Adsorbed layer on the checkerboard lattice, with a hard core, V₂′, V₃ and V₄

The infinite checkerboard lattice consists of the integer points (x, y) with x + y odd, with metric R² = x² + y². Only symmetries that also keep the grid of points with x and y both even count. Each site has an occupation n = 0 or 1, and H = Σ V nᵢnⱼ, counting each pair once, with couplings labelled by symmetry class. No two particles may form a pair of class 1 or 2. The particles model adatoms on the bridge sites of an fcc(100) face, ignoring any lower symmetry of the substrate.

class | R² | example | pairs per site
1 | 2 | (1,0) to (0,1) | 2
2 | 4 | (−1,0) to (1,0) | 1
2′ | 4 | (0,1) to (2,1) | 1
3 | 8 | (−1,0) to (1,2) | 2
4 | 10 | (3,0) to (0,1) | 4

Bound the least energy per site E₀ at each coverage θ from 0 to close packing, for (V₂′, V₃, V₄) = (5, 1, −1), (8, 5, −4), (4, 4, 1), (5, 3, 1), (20, 6, 3), (10, 5, 1) and (10, 4, 3).

With spatial averages θ = ⟨n⟩ and P = ⟨nᵢnⱼ⟩, the energy per site is E = V₂′P₂′ + 2V₃P₃ + 4V₄P₄. An inequality that holds in every state of a small cluster can be averaged over all the cluster's symmetry images. That makes it a linear constraint on these moments in any configuration, periodic or not. Below, a, b, c, … are the values on a cluster's sites, in order, and brackets give the classes of their pairs. Coexisting domains of two structures attain the chord between their points (θ, E). Kanamori's method proves a chord to be E₀ by writing E minus the chord as a sum of nonnegative terms.

For (5, 1, −1), E = 5P₂′ + 2P₃ − 4P₄. A search of periodic cells suggests these structures, with moments (θ, P₂′, P₃, P₄):
I: the empty lattice; (0, 0, 0, 0); E = 0
II: particles only where 2x − y ≡ 0 mod 5 (10-site √5×√5 cell); (1/5, 0, 0, 1/10); E = −2/5
III: particles only where 3x + y ≡ 1 mod 8 (8-site cell); (1/4, 0, 1/8, 1/8); E = −1/4

On the triangle a (0,−1), b (3,0), c (0,1) [ac excluded; ab, bc in class 4], the integer N = a−b+c has ⟨N⟩ = θ and ⟨N²⟩ = 3θ − 4P₄, so N(N−1) ≥ 0 gives L₁ = θ − 2P₄ ≥ 0.
Chord I–II is exact, as E + 2θ = 2L₁ + 5P₂′ + 2P₃ ≥ 0.
On the centred square a (0,−1), b (2,−1), c (1,0), d (0,1), e (2,1) [ac, ad, bc, be, cd, ce excluded; ab, de in 2′; ae, bd in 3], N = a+b+c+d+e has ⟨N⟩ = 5θ and ⟨N²⟩ = 5θ + 4P₂′ + 4P₃, so (N−1)(N−2) ≥ 0 gives L₂ = 1 − 5θ + 2P₂′ + 2P₃ ≥ 0.
Chord II–III is exact, as E − (3θ − 1) = 2L₁ + L₂ + 3P₂′ ≥ 0.
On the square a (0,−1), b (−1,0), c (1,0), d (0,1) [all pairs excluded], only one particle fits, so L₃ = 1 − 4θ ≥ 0.
Also 1/4 − θ = (1/4)L₃, so III is close-packed.

So at chemical potential μ the ground state has θ = 1/5 for −2 < μ < 3. A linear program at fixed θ also bounds E₀, starting from the range that the one-site moment leaves each term alone (Fréchet's inequalities). The table gives its bound at the θ of II and III as larger clusters are admitted, and the worst gap there, relative to |E| = 2/5 of II.

θ | 1/5 | 1/4 | gap
each term alone (Fréchet) | −4/5 | −1 | 188%
plus L on ≤ 3 sites | −2/5 | −1/2 | 63%
plus L on ≤ 4 sites | −2/5 | −1/2 | 63%
plus L on ≤ 5 sites | −2/5 | −1/4 | 0

For (8, 5, −4), E = 8P₂′ + 10P₃ − 16P₄. The candidates are:
I: θ = 0, E = 0
II: θ = 1/5, E = −8/5
IV: particles only at (3,0), (−2,1), (0,1), (3,2), with periods (4,4), (4,−4) (16-site 2√2×2√2 cell); (1/4, 1/8, 0, 1/8); E = −1

Chord I–II is exact, as E + 8θ = 8L₁ + 8P₂′ + 10P₃ ≥ 0.
Chord II–IV is exact, as E − (12θ − 4) = 8L₁ + 4L₂ + 2P₃ ≥ 0.
So θ = 1/5 for −8 < μ < 12. At θ = 1/5 the linear program's bound, with Fréchet's inequalities always kept, drops from −8/5 to −16/5 without L₁. No other single L matters there.

For (4, 4, 1), E = 4P₂′ + 8P₃ + 4P₄. The candidates are:
I: θ = 0, E = 0
V: particles only at (1,0), with periods (4,0), (0,4) (8-site 2×2 cell); (1/8, 0, 0, 0); E = 0
VI: particles only where 3x − y ≡ 1 mod 12 (12-site cell); (1/6, 0, 0, 1/24); E = 1/6
II: θ = 1/5, E = 2/5
VII: particles only where y ≡ 1 mod 4 (4-site cell); (1/4, 1/4, 0, 0); E = 1

Chord I–V is exact, as E = 4P₂′ + 8P₃ + 4P₄ ≥ 0.
On a (0,−1), b (2,−1), c (−1,0), d (1,0), e (3,0), f (0,1), g (2,1), k (−1,2), l (1,2), m (0,3), add these lines, whose means follow the arrows:
  −(a + b + c + d + f + g + k + l) → −8θ
  ab + ck + dl + fg → 4P₂′
  ag + bf + cl + dk → 4P₃
  ae + ak + al + bc + bl + cg + cm + gk → 8P₄
  bk − em → 0, in a further class 6, with R² = 18
Over 53 allowed states the least sum is −1, so L₄ = 1 − 8θ + 4P₂′ + 4P₃ + 8P₄ ≥ 0.
Chord V–VI is exact, as E − (4θ − 1/2) = (1/2)L₄ + 2P₂′ + 6P₃ ≥ 0.
On a (0,−1), b (2,−1), c (−1,0), d (1,0), e (0,1), f (2,1), g (1,2) [ac, ad, ae, bd, bf, cd, ce, de, df, eg, fg excluded; ab, dg, ef in 2′; af, be, cg in 3; ag, bc, bg, cf in 4], N = a+b+c+d+e+f+g has ⟨N⟩ = 7θ and ⟨N²⟩ = 7θ + 6P₂′ + 6P₃ + 8P₄, so (N−1)(N−2) ≥ 0 gives L₅ = 1 − 7θ + 3P₂′ + 3P₃ + 4P₄ ≥ 0.
Chord VI–II is exact, as E − (7θ − 1) = L₅ + P₂′ + 5P₃ ≥ 0.
On a (0,−1), b (−1,0), c (1,0), d (0,1), e (2,1), f (1,2) [ab, ac, ad, bc, bd, cd, ce, df, ef excluded; cf, de in 2′; ae, bf in 3; af, be in 4], N = a+b+c+d+e+f has ⟨N⟩ = 6θ and ⟨N²⟩ = 6θ + 4P₂′ + 4P₃ + 4P₄, so (N−1)(N−2) ≥ 0 gives L₆ = 1 − 6θ + 2P₂′ + 2P₃ + 2P₄ ≥ 0.
Chord II–VII is exact, as E − (12θ − 2) = 2L₆ + 4P₃ ≥ 0.
So θ = 1/8 for 0 < μ < 4, θ = 1/6 for 4 < μ < 7 and θ = 1/5 for 7 < μ < 12. At θ = 1/4 the linear program's bound drops from 1 to 7/8 without L₆. No other single L matters there.

For (5, 3, 1), E = 5P₂′ + 6P₃ + 4P₄. The candidates are:
I: θ = 0, E = 0
V: θ = 1/8, E = 0
VI: θ = 1/6, E = 1/6
II: θ = 1/5, E = 2/5
IV: θ = 1/4, E = 9/8

Chord I–V is exact, as E = 5P₂′ + 6P₃ + 4P₄ ≥ 0.
Chord V–VI is exact, as E − (4θ − 1/2) = (1/2)L₄ + 3P₂′ + 4P₃ ≥ 0.
Chord VI–II is exact, as E − (7θ − 1) = L₅ + 2P₂′ + 3P₃ ≥ 0.
Chord II–IV is exact, as E − ((29/2)θ − 5/2) = (1/2)L₂ + 2L₆ + P₃ ≥ 0.
So θ = 1/8 for 0 < μ < 4, θ = 1/6 for 4 < μ < 7 and θ = 1/5 for 7 < μ < 29/2. At θ = 1/4 the linear program's bound drops from 9/8 to 1 without L₆. No other single L matters there.

For (20, 6, 3), E = 20P₂′ + 12P₃ + 12P₄. The candidates are:
I: θ = 0, E = 0
V: θ = 1/8, E = 0
VI: θ = 1/6, E = 1/2
II: θ = 1/5, E = 6/5
VIII: particles only at (0,1), with periods (2,2), (2,−2) (4-site √2×√2 cell); (1/4, 0, 1/4, 0); E = 3

Chord I–V is exact, as E = 20P₂′ + 12P₃ + 12P₄ ≥ 0.
Chord V–VI is exact, as E − (12θ − 3/2) = (3/2)L₄ + 14P₂′ + 6P₃ ≥ 0.
Chord VI–II is exact, as E − (21θ − 3) = 3L₅ + 11P₂′ + 3P₃ ≥ 0.
Chord II–VIII is exact, as E − (36θ − 6) = 6L₆ + 8P₂′ ≥ 0.
So θ = 1/8 for 0 < μ < 12, θ = 1/6 for 12 < μ < 21 and θ = 1/5 for 21 < μ < 36. At θ = 1/4 the linear program's bound drops from 3 to 21/8 without L₆. No other single L matters there.

For (10, 5, 1), E = 10P₂′ + 10P₃ + 4P₄. The candidates are:
I: θ = 0, E = 0
V: θ = 1/8, E = 0
VI: θ = 1/6, E = 1/6
II: θ = 1/5, E = 2/5
III: θ = 1/4, E = 7/4

Chord I–V is exact, as E = 10P₂′ + 10P₃ + 4P₄ ≥ 0.
Chord V–VI is exact, as E − (4θ − 1/2) = (1/2)L₄ + 8P₂′ + 8P₃ ≥ 0.
Chord VI–II is exact, as E − (7θ − 1) = L₅ + 7P₂′ + 7P₃ ≥ 0.
Chord II–III is exact, as E − (27θ − 5) = 3L₂ + 2L₆ ≥ 0.
So θ = 1/8 for 0 < μ < 4, θ = 1/6 for 4 < μ < 7 and θ = 1/5 for 7 < μ < 27. At θ = 1/4 the linear program's bound drops from 7/4 to 13/8 without L₆. No other single L matters there.

For (10, 4, 3), E = 10P₂′ + 8P₃ + 12P₄. The candidates are:
I: θ = 0, E = 0
V: θ = 1/8, E = 0
VI: θ = 1/6, E = 1/2
VIII: θ = 1/4, E = 2

Chord I–V is exact, as E = 10P₂′ + 8P₃ + 12P₄ ≥ 0.
Chord V–VI is exact, as E − (12θ − 3/2) = (3/2)L₄ + 4P₂′ + 2P₃ ≥ 0.
Chord VI–VIII is exact, as E − (18θ − 5/2) = (1/2)L₄ + 2L₅ + 2P₂′ ≥ 0.
So θ = 1/8 for 0 < μ < 12 and θ = 1/6 for 12 < μ < 18.

The searches whose results were kept took 0.1 s, with candidate clusters and inequalities already listed.